The best shape of cluster for the pair-hopping model on the square-octagon lattice at n = 1

Spin-½ electrons move on an infinite two-dimensional lattice with sites A, B, C and D in each cell. Each cell's bonds, with the far end's cell offset in brackets, are of two types:
  α (in squares): A–B, A–D, B–C, C–D, with t = 1, W = 1
  β (between squares): A–C(1,0), B–D(0,1), with t = 1.5, W = 2.25
Each site has three bonds.

  H = Σ_bonds [−t T_ij − W P_ij],

with T_ij = Σ_σ (c†_iσ c_jσ + h.c.) and P_ij = c†_i↑ c†_i↓ c_j↓ c_j↑ + h.c. There is n = 1 electron per site, and e is the ground-state energy per site.

Which of these clusters of six sites gives the highest lower bound on e? Sites are named by position, so B10 is site B of cell (1,0).
  (a) A00 B00 C00 A10 B10 C10
  (b) A00 B00 C00 A01 B01 D01
  (c) A00 B00 C00 A01 D01 C11
  (d) A00 B00 C00 A01 D01 C10
  (e) A00 B00 A01 D01 C10 C11
  (f) A01 B10 A11 C11 D11 C21
  (g) A00 B00 C00 D00 A01 D01
  (h) A00 A10 B10 C10 D10 C20
  (i) A00 B00 C00 D00 D01 C10

Bounds are rounded outwards (lower ones down, upper ones up). Gaps come from the printed numbers.

Averaging a ground state over the lattice's symmetries keeps its energy and gives equivalent terms equal means. All sites are equivalent. So if a cluster operator h has the same total coefficient, for each type of term, as one cell of H, then 4e = ⟨h⟩, which is at least the lowest level λ of h over all sectors of particle number and Sᶻ. Particle–hole symmetry makes a chemical potential unnecessary. A cluster's means refer to the lowest state of h, or to a mixture if there are several. A cell has four α bonds and two β bonds, so with the sites numbered as listed, equal weights are:
cluster | bonds | shape | weight of a bond (α, β) | of a site
(a) | α 12 23 45 56, β 16 | path | 1, 2 | 2/3
(b) | α 12 23 45 46, β 26 | tree | 1, 2 | 2/3
(c) | α 12 23 45, β 25 46 | tree | 4/3, 1 | 2/3
(d) | α 12 23 45, β 16 25 | tree | 4/3, 1 | 2/3
(e) | α 12 34, β 15 24 36 | path | 2, 2/3 | 2/3
(f) | α 35 45, β 14 25 36 | tree | 2, 2/3 | 2/3
(g) | α 12 14 23 34 56, β 26 | 4-ring, two dangling sites | 4/5, 2 | 2/3
(h) | α 23 25 34 45, β 14 26 | 4-ring, two dangling sites | 1, 1 | 2/3
(i) | α 12 14 23 34, β 16 25 | 4-ring, two dangling sites | 1, 1 | 2/3

Upper bounds come from trial states. Uncorrelated sites, filled at random, have energy 0. A Hartree–Fock state with no appreciable local spins and about equal densities on all sites gives e ≤ −2.2659. Separate strips holding 8/9 of the bonds, in matrix-product states of bond dimension 120, give e ≤ −2.3437. A gap is the distance from a lower bound to −2.3437, relative to the energy 2.3437 gained over the uncorrelated sites.

N lists the particle numbers in one optimal mixture, with uncertified probabilities.
cluster | equal weights | optimized weights | gap | N | seconds
(a) | −3.5310 | −2.9823 | 27% | 6 | 0.2
(b) | −3.0002 | −2.6857 | 15% | 6 | 0.2
(c) | −2.8010 | −2.6654 | 14% | 6 | 0.2
(d) | −3.1056 | −2.6556 | 13% | 6 | 0.3
(e) | −3.0157 | −2.9563 | 26% | 6 | 0.2
(f) | −2.8315 | −2.6582 | 13% | 6 | 0.2
(g) | −2.9848 | −2.6575 | 13% | 6 | 0.2
(h) | −2.6733 | −2.6733 | 14% | 6 | 0.1
(i) | −2.9963 | −2.6334 | 12% | 6 | 0.2

Cluster (i) is best after optimization, while with equal weights (h) is best. Reweighting helps (a) most, by 0.5487.

The weights of (a) round to
  h = −3.39(T_12 + T_56)/2 − 0.61(T_23 + T_45)/2 − 3 T_16 − 3.46(P_12 + P_56)/2 − 0.54(P_23 + P_45)/2 − 4.5 P_16.
With 0, 1, 2, … electrons the lowest levels are about 0.00, −3.77, −9.96, −10.62, −11.72, −11.79, −11.929, −11.79, −11.72, −10.62, −9.96, −3.77, 0.00. The proved minimum gives e ≥ −11.9291/4 ≥ −2.9823.

The weights of (d) round to
  h = −1.93 T_12 − 1.82 T_23 − 0.25 T_45 − 0.27 T_16 − 2.73 T_25 − 2.35 P_12 − 1.83 P_23 + 0.18 P_45 − 0.11 P_16 − 4.39 P_25.
The levels are about 0.00, −3.81, −10.03, −10.19, −10.582, −10.602, −10.627, −10.602, −10.582, −10.19, −10.03, −3.81, 0.00. The proved minimum gives e ≥ −10.6269/4 ≥ −2.6568. A separate certificate, not shown, has less rounded coefficients, and its own minimum over all particle numbers gives −2.6556.

For (i), h is the sum over rows of the coefficient times the average of the operators.
operators | equal share | mean at equal shares (uncertified) | optimized coefficient, rounded
T_ij on α bonds, total −4:
  T_12 | 1/4 | 0.33 | −1.89
  T_14, T_23 | 1/2 | 0.48 | −2.06
  T_34 | 1/4 | 1.77 | −0.05
P_ij on α bonds, total −4:
  P_12 | 1/4 | 0.07 | −2.5
  P_14, P_23 | 1/2 | 0.10 | −1.61
  P_34 | 1/4 | 0.55 | 0.11
The terms that leave no choice add −3(T_16 + T_25)/2 − 4.5(P_16 + P_25)/2.
The levels are about 0.00, −3.00, −7.57, −8.59, −10.512, −10.48, −10.536, −10.48, −10.512, −8.59, −7.57, −3.00, 0.00. The proved minimum gives e ≥ −10.5357/4 ≥ −2.6340. A separate certificate with less rounded coefficients gives −2.6334. Equal weights let ⟨T_34⟩ exceed ⟨T_12⟩ by 1.44, and the optimum brings both to about 0.75.

The gap 0.2897 of (i) splits among the terms of H by the difference of their uncertified means:
term | coefficient per site | mean in the bound | in the best trial state | part of the gap
T_ij on α bonds | −1 | 0.7526 | 0.3043 | 0.448
T_ij on β bonds | −0.75 | 1.5105 | 1.7294 | −0.164
P_ij on α bonds | −1 | 0.1892 | 0.0637 | 0.126
P_ij on β bonds | −1.125 | 0.4967 | 0.6033 | −0.120

Two shapes can share H, each adding its own λ. Pairing (i) with (a), (b), (c), (d), (e), (f), (g) or (h) gains nothing at this precision.

Result: −2.6334 ≤ e ≤ −2.3437, a gap of 12%. The lower bound comes from the separate certificate for cluster (i). The best mean-field energy found, −2.2659, is too high by 0.0778 to 0.3675.

With W tripled, the optimized bounds become (a) −5.1051, (b) −4.8379, (c) −4.7901, (d) −4.7536, (e) −4.9848, (f) −4.7673, (g) −4.8266, (h) −4.9266 and (i) −4.6831, so the lead is unchanged.